The 4fπ level of Li²⁺ beside an antiproton at R = 6 bohr

An electron in ℝ³ has H = −½Δ − 3/r_A + 1/r_B in atomic units, with A and B fixed 6 apart. In ξ = (r_A+r_B)/6 and η = (r_B−r_A)/6, 4fπ has axial angular momentum m = 1, no node in ξ and 2 nodes in η. We enclose the 4fπ eigenvalue E.

Bounds are rounded outwards (lower ones down, upper ones up). Gaps and percentages come from the printed numbers, unless stated otherwise.

At R = 0 the level is the 4f state of charge 2, at −1/8. At large R, 4fπ becomes A's n = 4 parabolic state with n₁ = 0, n₂ = 2, at −9/32.

With E = −(1/18)p², 2r_Ar_B(H−E) splits into
X = −∂(ξ²−1)∂ + 1/(ξ²−1) + p²(ξ²−1) − 12ξ on ξ > 1 and Y = −∂(1−η²)∂ + 1/(1−η²) + p²(1−η²) − 24η on |η| < 1.
Let α be X's lowest eigenvalue, and β Y's third. Both grow with p, and they cancel at the p of 4fπ. So any p and λ with α ≥ λ ≥ −β prove E ≥ −(1/18)p², and the reverse inequalities prove the reverse.

For a lower bound take p = 1.505 and λ = −14.2, and put ν = 12/2p = 1200/301 and x = 3.01(ξ−1). Expand in Laguerre functions, f = √x e^(−x/2) Σ cₖLₖ⁽¹⁾(x), whose squared norms go as the binomials C(k+1,1). X is the diagonal 6.02(k+1) − ν(ν−1) − 12, plus D†D with D = x d/dx + x/2 − 899/301, minus 1.505/(x+6.02). D†D is a sum of squares that link neighbouring k. The last term is −1/4 plus more squares, since f²x/(x+6.02) is the minimum of (f−d)² + xd²/6.02 over a second series d with coefficients dₖ. Dropping the squares that reach k ≥ 3 can only lower X + 14.2. It leaves a diagonal tail ≥ 14.1 and this form, exact in the proof and rounded here:
−3.937c₀² + 4.166c₁² + 24.31c₂² + (2.487c₀ + 2c₁)² + 2(1.487c₁ + 3c₂)² + 0.25(c₀ − d₀)² + 0.5(c₁ − d₁)² + 0.75(c₂ − d₂)² + 0.08306(d₀ − d₁)² + 0.2492(d₁ − d₂)².
Gaussian elimination, here and below on the exact form, gives the pivots 0.333 (d₀), 2.31 (c₀), 0.810 (d₁), 2.21 (c₁), 0.917 (d₂), 6.93 (c₂). Each negative one counts an eigenvalue under λ, and with no negative pivot, α ≥ −14.2.

On series Σ (2l+1)uₗPₗ⁽¹⁾(η) of associated Legendre functions, Y − 14.2 has the form Σ C(l+1,2)[(2l+1)(l²+l−38.2)uₗ² + 24(l+2)(uₗ−uₗ₊₁)² + 2.265025(l+2)(l+3)(uₗ−uₗ₊₂)²/(2l+3)]. Dropping the squares that reach l ≥ 9 leaves a tail ≥ 51.8 and this symmetric 8×8 band matrix:
l | diagonal | to l+1 | to l+2 | pivot
1 | −31.16 | −72 | −5.436 | −31.2
2 | −103.6 | −288 | −19.41 | 62.8
3 | −41.66 | −720 | −45.30 | −1250
4 | 627.9 | −1440 | −86.48 | 1141
5 | 2799 | −2520 | −146.4 | 1056
6 | 7904 | −4032 | −228.3 | 1360
7 | 17702 | −6048 | – | 3468
8 | 26962 | – | – | 13644
With 2 negative pivots, β ≥ 14.2 and E ≥ −(1/18)(1.505)² ≥ −0.1259.

For an upper bound keep every square, but set the coefficients with k ≥ 3 or l ≥ 9 to zero, which can only raise α and β. At p = 1.495, λ = −14.3 and ν = 1200/299, X + 14.3 gives
−4.064c₀² + 3.832c₁² + 23.69c₂² + (2.513c₀ + 2c₁)² + 2(1.513c₁ + 3c₂)² + 3(0.5134c₂)² + 0.25(c₀ − d₀)² + 0.5(c₁ − d₁)² + 0.75(c₂ − d₂)² + 0.08361(d₀ − d₁)² + 0.2508(d₁ − d₂)² + 0.5017d₂²,
with pivots 0.334 (d₀), 2.32 (c₀), 0.812 (d₁), 1.84 (c₁), 1.42 (d₂), −1.63 (c₂), so α < −14.3. Y − 14.3 gives Σ C(l+1,2)[(2l+1)(l²+l−38.3)uₗ² + 24(l+2)(uₗ−uₗ₊₁)² + 2.235025(l+2)(l+3)(uₗ−uₗ₊₂)²/(2l+3)]:
l | diagonal | to l+1 | to l+2 | pivot
1 | −31.54 | −72 | −5.364 | −31.5
2 | −105.3 | −288 | −19.16 | 59.0
3 | −46.54 | −720 | −44.70 | −1334
4 | 617.5 | −1440 | −85.34 | 1103
5 | 2780 | −2520 | −144.4 | 971
6 | 7873 | −4032 | −225.3 | 744
7 | 17990 | −6048 | – | −8317
8 | 36004 | – | – | 42496
With 3 negative pivots, β < 14.3 and E < −0.1241.

Keeping N Laguerre and L Legendre terms, and tuning p, gives these bounds on E. The spreads are the distances between the two bounds on α, and on β, at the true p.
N | L | α spread | β spread | lower | upper | gap/(−E) | time
0 | 0 | – | – | −2.05 | none | – | 5 ms
2 | 4 | 0.7 | 12 | −0.302 | −0.090 | 170% | 8 ms
2 | 6 | 0.7 | 2 | −0.142 | −0.120 | 18% | 7 ms
3 | 8 | 0.005 | 0.01 | −0.12511 | −0.12496 | 0.12% | 7 ms
4 | 10 | 2×10⁻⁵ | 1×10⁻⁵ | −0.12498914 | −0.12498882 | 0.00026% | 8 ms
5 | 12 | 6×10⁻⁷ | 5×10⁻⁹ | −0.1249889163 | −0.1249889112 | 4.1×10⁻⁶% | 9 ms
The first row, with no squares, solves 4p + 6/p − 36/p² = 24.25. With long cuts but one whole group of squares omitted, the bound is −0.870 without 24(1−η) (596% too low), −0.157 without D†D (26% too low), −0.144 without p²(1−η²) (15% too low) and −0.12585 without the differences of the dₖ (0.69% too low).

Uncertified, the eigenfunctions of X and Y for 4fπ have ⟨ξ⟩ = 2.436, ⟨ξ²⟩ = 6.591, ⟨η⟩ = 0.123 and ⟨η²⟩ = 0.282. So ⟨1/r_A⟩ = (1/3)(2.436 + 0.123)/(6.591 − 0.282) = 0.135, ⟨1/r_B⟩ = (1/3)(2.436 − 0.123)/(6.591 − 0.282) = 0.122. Their unrounded values give ⟨−½Δ⟩ = 0.158 and, by the virial theorem, dE/dR = −0.0056.

Changing B's charge at R = 6, cuts that reach a gap of 0.01% before rounding give:
Z_B | p | N | L | E
0 | 2.3 | 4 | 9 | [−0.28126, −0.28124]
−0.25 | 2.1 | 4 | 9 | [−0.23532, −0.23530]
−0.5 | 1.9 | 4 | 9 | [−0.19421, −0.19419]
−0.75 | 1.7 | 4 | 9 | [−0.15754, −0.15752]
−1 | 1.5 | 4 | 9 | [−0.12500, −0.12498]
−1.25 | 1.3 | 4 | 9 | [−0.096370, −0.096365]
−1.5 | 1.1 | 4 | 9 | [−0.071508, −0.071503]